Is there a gap in a four-state chain with the moves 03 ↔ 21, 11 ↔ 20 and 22 ↔ 31?

Each site of an infinite chain has the states |0⟩, |1⟩, |2⟩, |3⟩, and H = Σhᵢ, where hᵢ acts on 2 consecutive sites as P₁ + P₂ + P₃ + P₄, with orthogonal projectors on
P₁: |03⟩ + |21⟩
P₂: 2|11⟩ − |20⟩
P₃: |22⟩ − 2|31⟩
P₄: the span of |02⟩, |12⟩, |33⟩
Bound Δ, the infimum of the positive spectrum over all finite defects and domain walls between zero-energy states.

All bounds are rounded outwards (lower ones down, upper ones up). The percentage width comes from the printed bounds, as does the percentage after “at least”, which is rounded down.

The moves conserve the count N(1) + 2N(2) + 3N(3). Up to period 3, the repeating patterns on which no term acts are 0, 01, 23, 001 and 013.

Upper bounds. H maps a finite defect in such patterns only to other shapes and positions of it, and any positive level among these is at least Δ. A search of hundreds of defects for low levels gave these examples:
- …000 3 000… and …000 21 000… form a closed class, which stays in place. On it 2H = [[1,1], [1,3]]. Here the lowest level is (2 − √2)/2 ≤ 0.2929.
- …3232 23 000… and …2323 313 000… form a closed class, which stays in place. On it 5H = [[1,−2], [−2,9]]. Here the lowest level is (5 − 2√5)/5 ≤ 0.1056.
- …3232 000… belongs to a closed class of 9 shapes, which stays in place. Here the lowest level is at most 0.0556388.

On 3 sites, h₁+h₂ splits the strings on which it acts into connected classes. Those with the lowest nonzero levels are:
002 (and 9 more with this spectrum): 1
003 021 (and 3 more with this spectrum): [[1,1], [1,3]]/2, characteristic polynomial 2x² − 4x + 1, eigenvalues (2 − √2)/2, (2 + √2)/2
011 020 (and 1 more with this spectrum): [[4,−2], [−2,6]]/5, characteristic polynomial 5x² − 10x + 4, eigenvalues (5 − √5)/5, (5 + √5)/5
022 031 211 220 310: [[12,−4,0,0,0], [−4,13,5,0,0], [0,5,13,−4,0], [0,0,−4,4,−4], [0,0,0,−4,8]]/10, characteristic polynomial (x − 1)(125x⁴ − 500x³ + 620x² − 240x + 8), eigenvalues 0.0367, 0.665, 1, 1.33, …
030 210 (and 3 more with this spectrum): [[1,1], [1,1]]/2, eigenvalues 0, 1
111 120 201 (and 1 more with this spectrum): [[8,−2,−2], [−2,6,0], [−2,0,1]]/5, characteristic polynomial (x − 1)(25x² − 50x + 4), eigenvalues (5 − √21)/5, 1, (5 + √21)/5
113 203 221 311 320: [[8,−4,0,0,0], [−4,7,5,0,0], [0,5,7,−4,0], [0,0,−4,16,−4], [0,0,0,−4,2]]/10, characteristic polynomial x(125x⁴ − 500x³ + 645x² − 290x + 28), eigenvalues 0, 0.131, 0.709, 1.29, 1.87
322 331: [[1,−2], [−2,9]]/5, characteristic polynomial 5x² − 10x + 1, eigenvalues (5 − 2√5)/5, (5 + 2√5)/5

Lower bounds. Let εₘ be the least nonzero level of m consecutive terms with open ends. Terms more than 1 apart commute, so their products are ≥ 0, and ‖h‖ ≤ 1. Squaring the block and adding its translates, as Knabe did, then gives Δ ≥ (mεₘ − 1)/(m − 1), which no length below makes positive. More flexibly, a semidefinite program makes Σᵢⱼhᵢhⱼ/(m − |i − j|) − γΣhᵢ/m + Y⊗1 − 1⊗Y ≥ 0 on the block, where Y acts on the excited states of m − 1 terms, within each class of strings that they connect. Over all translates Y cancels and only distant products are missing, so H² ≥ γH and Δ ≥ γ.
m | largest matrix | εₘ ≥ | in the class of | unknowns in Y | γ | seconds
2 | 5 | 0.0367 | 022 | 6 | fails (≈ −0.78) | 0.04
3 | 10 | 0.0369 | 0022 | 76 | none | 0.1
4 | 20 | 0.0369 | 00022 | 549 | 0.0556387 | 1
5 | 46 | 0.0369 | 000022 | – | not run | 0.6

What mattered at m = 4. Each version of that inequality is limited by a worst block state (uncertified), whose products at distance 0, 1, … add up to about the best γ, in units of its energy. With Y = 0 it has 49, 51, <1, ≈0% of its energy on successive terms, whereas Y forces equal shares.
version | % of its energy in the leading parts of h | products by distance | γ
Y = 0 | P₁: 43, P₃: 31, P₂: 21, P₄: 5 | 1.000, −1.290, 0.010, ≈0 | none
no products beyond distance 1 | P₃: 51, P₄: 49 | 1.000, −1.281 | none
full | P₃: 57, P₂: 21, P₄: 16, P₁: 6 | 1.0000, −1.0563, 0.1101, 0.0019 | 0.0556387

So 0.0556387 ≤ Δ ≤ 0.0556388, a width of under 0.001% of the upper bound. The level ε₅ ≤ 0.0370, with 49, 51, <1, ≈0, ≈0% of its energy on successive terms, lies at least 33% below Δ: the ends put it inside the bulk gap.